Temple and Schur bounds for Fe₄ as a sulfide-bridged chain

All 4 sites are Fe³⁺ (s = 5/2). H = Σ J Sᵢ·Sⱼ over 3 bonds (model values, cm⁻¹):
J = 400 on 2–3
J = 270 on 3–4
J = 250 on 1–2
Bound E(S), the lowest energy of total spin S, and find the ground state's spin.

Bounds are rounded outwards (lower ones down, upper ones up), and the squared elements w and the terms of Schur's sum are rounded up. Errors and differences come from the printed numbers.

With S(…) summing spins, H is H₀ = 270 S(2,4)·S₃ plus V = 250 S₁·S₂ + 130 S₂·S₃. If S(2,4) and S(2,3,4) have spins a and b, H₀ has Kambe's levels ε = −135 a(a+1) + 135 b(b+1) − 1181.25. Piece by piece,
  130 S₂·S(1,3) ≥ −130×(5/2)×(5 + 1) = −1950
  120 S₁·S₂ ≥ −120×(5/2)×(5/2 + 1) = −1050
Pairs in several pieces get their full J: 130 + 120 = 250 on 1–2. So V ≥ −1950 − 1050 = −3000.

By Weyl, a sector's nth level is at least its nth ε − 3000; ρ is this bound for n = 2. Its first Kambe state has ⟨H⟩ = η ≥ E, where each bond of V adds J × projection factors × the dot product of the groups it joins. V's squared elements w to other states follow from 6j symbols, and only nonzero ones are listed. Temple gives E ≥ η − Σw/(ρ − η) if η < ρ. The Schur complement gives E ≥ L if L < ρ and Σ w/(ε − 3000 − L) ≤ η − L.

S = 0, 6 multiplets: (a, b) = (5, 5/2) at ε = −4050, (4, 5/2) at −2700, (3, 5/2) at −1620, (2, 5/2) at −810, …
  η = −4050 + 250×(6/7)×(−35/4) + 130×(1/2)×(−15) = −6900, and ρ = −5700.
  To (4, 5/2) at −2700: w = (250 − 130)²×275/144 = 27500
  Temple: E ≥ −6900 − 27500/1200 ≥ −6923.0.
  Schur: L = −6922.5 works, as 27500/1222.5 ≤ 22.5 ≤ 22.5.

S = 1, 15 multiplets: (a, b) = (5, 5/2) at ε = −4050, (4, 3/2) at −3375, (5, 7/2) at −3105, (4, 5/2) at −2700, …
  η = −4050 + 250×(6/7)×(−31/4) + 130×(1/2)×(−15) = −46800/7, between −6685.72 and −6685.71, and ρ = −6375.
  To (4, 3/2) at −3375: w = 250²×77/54 < 89121
  To (5, 7/2) at −3105: w = 250²×75/98 < 47832
  To (4, 5/2) at −2700: w = (31×250 − 35×130)²×11/7056 < 15964
  To (4, 7/2) at −1755: w = 250²×25/2646 < 590.6
  Temple: E ≥ −6685.72 − 153507.6/310.71 ≥ −7179.8, worse than Weyl's −7050.
  Schur: L = −6921 works, as 89121/546 + 47832/816 + 15964/1221 + 590.6/2166 ≤ 163.23 + 58.62 + 13.08 + 0.28 = 235.21 ≤ 235.28.

S = 2, 21 multiplets: (a, b) = (5, 5/2) at ε = −4050, (4, 3/2) at −3375, (5, 7/2) at −3105, (3, 1/2) at −2700, …
  η = −4050 + 250×(6/7)×(−23/4) + 130×(1/2)×(−15) = −43800/7, between −6257.15 and −6257.14, and ρ = −6375.
  To (4, 3/2) at −3375: w = 250²×11/3 < 229167
  To (5, 7/2) at −3105: w = 250²×405/196 < 129146
  To (4, 5/2) at −2700: w = (23×250 − 35×130)²×11/7056 < 2245
  To (4, 7/2) at −1755: w = 250²×5/196 < 1595
  Temple fails, as η ≥ ρ.
  Schur: L = −6880.2 works, as 229167/505.2 + 129146/775.2 + 2245/1180.2 + 1595/2125.2 ≤ 453.62 + 166.6 + 1.91 + 0.76 = 622.89 ≤ 623.05.

S = 3, 24 multiplets: (a, b) = (5, 5/2) at ε = −4050, (4, 3/2) at −3375, (5, 7/2) at −3105, (3, 1/2) at −2700, …
  η = −4050 + 250×(6/7)×(−11/4) + 130×(1/2)×(−15) = −39300/7, between −5614.29 and −5614.28, and ρ = −6375.
  To (4, 3/2) at −3375: w = 250²×11/2 = 343750
  To (5, 7/2) at −3105: w = 250²×675/196 < 215243
  To (4, 5/2) at −2700: w = (11×250 − 35×130)²×11/7056 < 5052
  To (4, 7/2) at −1755: w = 250²×25/588 < 2658
  Temple fails, as η ≥ ρ.
  Schur: L = −6782.3 works, as 343750/407.3 + 215243/677.3 + 5052/1082.3 + 2658/2027.3 ≤ 843.98 + 317.8 + 4.67 + 1.32 = 1167.77 ≤ 1168.01.

Diagonalization certifies −6912.0097 ≤ E(0) ≤ −6912.0096. Errors from that upper end, relative to η − E ≈ −6900 + 6912.0096 = 12.0096, with Schur and Ritz keeping the lowest Kambe states exactly:
  Weyl: ≥ −7050 (1149%)
  Temple: ≥ −6923.0 (92%)
  1 state: ≥ −6922.5 (87%), ≤ −6900 (100%)
  2 states: ≥ −6912.103 (0.78%), ≤ −6911.89 (1.0%)
  3 states: ≥ −6912.0104 (<0.01%), ≤ −6912.0087 (<0.01%)
Second-order perturbation theory, −6900 − 27500/1350 ≈ −6920.4, is too low by 70% of η − E.

For other spins Weyl gives E(4) ≥ −7050 from (5, 5/2), E(5) ≥ −7050 from (5, 5/2), E(6) ≥ −6105 from (5, 7/2), and no less for the rest. Schur improves that to E(4) ≥ −6620.8 and E(5) ≥ −6204.8. That leaves S = 0 and 1 open. With every sector diagonalized, E(0) ≤ −6912.0096 and any other spin has E ≥ −6794.9, so 0 is lowest, by at least 117.1096 cm⁻¹.